Two unequal rooms joined by two doors

The hard box 0 < x < 8, 0 < y < 4 has a thin hard wall at x = 5, open for 0 < y < 1 and 2 < y < 3. Bound the lowest levels of the continuum −∇².

Bounds, including those on the lowest level's shift, are rounded outwards (lower ones down, upper ones up). Gaps, percentages and the shift come from the printed numbers.

Without the wall, the first levels are 5π²/64 = 0.7711 and π²/8 = 1.234. With the doors shut, the first is 41π²/400 = 1.0116345. At energy E, the mode sin qy with q = mπ/4 has κ = √(q² − E), and with unit value at the wall and zero at both ends, its slope drops there by D = κ(coth 5κ + coth 3κ).

Weinstein's method lowers the levels by relaxing ψ = 0 on the wall to the single condition ∫gψ dy = 0. Take g = 7 on (1, 1.25), 5 on (1.25, 1.75), 12 on (1.75, 2), 10 on (3, 3.25) and 2 on (3.25, 4), so that G = ∫g sin qy dy = [7 cos(q) − 2 cos(5q/4) + 7 cos(7q/4) − 12 cos(2q) + 10 cos(3q) − 8 cos(13q/4) − 2 cos(4q)]/q. At E = 0.991:

m | κ | D | G | G²/D ≤
1 | 0.611678i | −7.500 | 8.639 | −9.950
2 | 1.215 | 2.432 | 0.787 | 0.255
3 | 2.1356 | 4.271 | 0.269 | 0.017
4 | 2.9797 | 5.959 | −6.041 | 6.125
5 | 3.7987 | 7.597 | 0.434 | 0.025
6 | 4.606 | 9.212 | 2.7299 | 0.809
7 | 5.407 | 10.81 | −2.382 | 0.525
8 | 6.204 | 12.41 | 0.477 | 0.019
9 | 6.998 | 14.00 | 1.818 | 0.237
10 | 7.791 | 15.58 | 0.9085 | 0.053

The later terms add at most 1.811, for a total of at most −0.074. A negative total means that the constraint removes the one level below E, so λ₁ ≥ 0.991. From above, let ψ solve −∇²ψ = Eψ in each room. Across the doors it is piecewise linear, with 0 at the ends and 1 at 0.5 and 3 at 2.5. Its transform is F = [4 sin(q/2) − 2 sin(q) − 6 sin(2q) + 12 sin(5q/2) − 6 sin(3q)]/q². At E = 1:

m | κ | D | F | F²D ≤
1 | 0.618991i | −13.445 | 1.5570 | −32.59
2 | 1.211 | 2.424 | −0.671 | 1.10
3 | 2.1335 | 4.267 | −0.100 | 0.05
4 | 2.978 | 5.956 | 1.621 | 15.66
5 | 3.7975 | 7.595 | −0.080 | 0.05
6 | 4.605 | 9.210 | −0.435 | 1.75
7 | 5.406 | 10.81 | 0.803 | 6.98
9 | 6.997 | 13.99 | −0.486 | 3.31
10 | 7.790 | 15.58 | 0.157 | 0.39
11 | 8.581 | 17.16 | 0.017 | 0.01

The modes that the table skips have F = 0. The later terms add at most 1.44, for a total of at most −1.85. This has the sign of ∫|∇ψ|² − Eψ², so λ₁ ≤ 1. With several functions of each kind the sums become matrices, whose negative eigenvalues count the levels. The first row below starts afresh, with a constant g on each piece of wall and a single hat function in each door, and later rows subdivide these, most finely near the wall's tips.

functions g, ψ | λ₁ | λ₂ | λ₃ | λ₄ | λ₁'s gap/shift | time
2, 2 | 0.984 to 1.000 | 1.586 to 1.655 | 2.111 to 2.152 | 2.812 to 2.850 | 89% | 0.1 s
7, 5 | 0.9913 to 0.9962 | 1.617 to 1.640 | 2.129 to 2.143 | 2.839 to 2.846 | 27% | 0.2 s
14, 12 | 0.9930 to 0.9943 | 1.625 to 1.631 | 2.133 to 2.137 | 2.841 to 2.843 | 7.2% | 0.2 s
31, 29 | 0.993554 to 0.993647 | 1.627 to 1.629 | 2.135 to 2.136 | 2.841 to 2.843 | 0.52% | 0.6 s

The shift of λ₁ from the shut room is 0.01798 to 0.01809, and the table divides by the first. That is 7.5% of what removing the wall would give, with 50% of it open.